Counting the bound states of a sech-type well on the line

A particle on the line has H = −d²/dx² + V with V = −4 sech⁴x + 2 sech⁶x (ħ²/2m = 1). How many levels E₀ < E₁ < … lie below the continuum among even states? Also enclose the highest of them.

Bounds are rounded outwards (lower ones down, upper ones up). Gaps and percentages come from the rounded numbers as printed.

All levels below are those among even states. Put y = sech²x ∈ (0, 1], so that y′ = −2y tanh x, tanh²x = 1 − y and V = 2y³ − 4y². The continuum starts at 0, which is also the min–max value of any level that doesn't exist.

The Pöschl–Teller potential V₀ = −6y has levels eₙ = −(2 − 2n)² for n < 1, and a continuum from 0. Since
  V − V₀ = 6y − 4y² + 2y³ = 2y(y − 1)² + 4y ≥ 0
min–max gives E₁ ≥ 0. So there is at most one level among even states.

The state ψ = (sech x)^a has ⟨yⁿ⁺¹⟩/⟨yⁿ⟩ = 2(a + n)/(2a + 2n + 1), and kinetic energy a²/(2a + 1). So ⟨H⟩ = a²/(2a + 1) − 16a(a + 1)/((2a + 1)(2a + 3)) + 16a(a + 1)(a + 2)/((2a + 1)(2a + 3)(2a + 5)), which has a minimum near a = 1.07, and a = 1 gives E₀ ≤ 1/3 − 32/15 + 32/35 = −31/35 < −0.8857. That is below 0, so the count among even states is exactly one.

For real W(x), integrating ‖ψ′ + Wψ‖² by parts gives H = A†A + U, with A = d/dx + W and U = V + W′ − W². As A†A ≥ 0, E₀ ≥ inf U, and a number lies under U if the difference can be written with no negative term. With W = (a + by) tanh x, U = −a² + (a² − 2ab + a − 2b)y + (2ab − b² + 3b − 4)y² + (b² + 2)y³, and inf U is largest near a = 0.974 and b = 0.153. For W = (19/20 + 3y/20) tanh x,
  W′ = 13y/20 + 9y²/20 and W² = 361/400 − 247y/400 − 21y²/80 − 9y³/400
  U = −361/400 + 507y/400 − 263y²/80 + 809y³/400
  U + 29/30 = (y − 5/6)²(1/12 + 809y/400) + 17/2700 + 3y/1600 ≥ 0
so E₀ ≥ −29/30 > −0.9667.

So −0.9667 ≤ E₀ ≤ −0.8857, a gap of 9.1% of its binding energy. Numerically (uncertified) E₀ ≈ −0.88797. On the same scale the lower bound misses it by 8.9%, and the upper by 0.26%.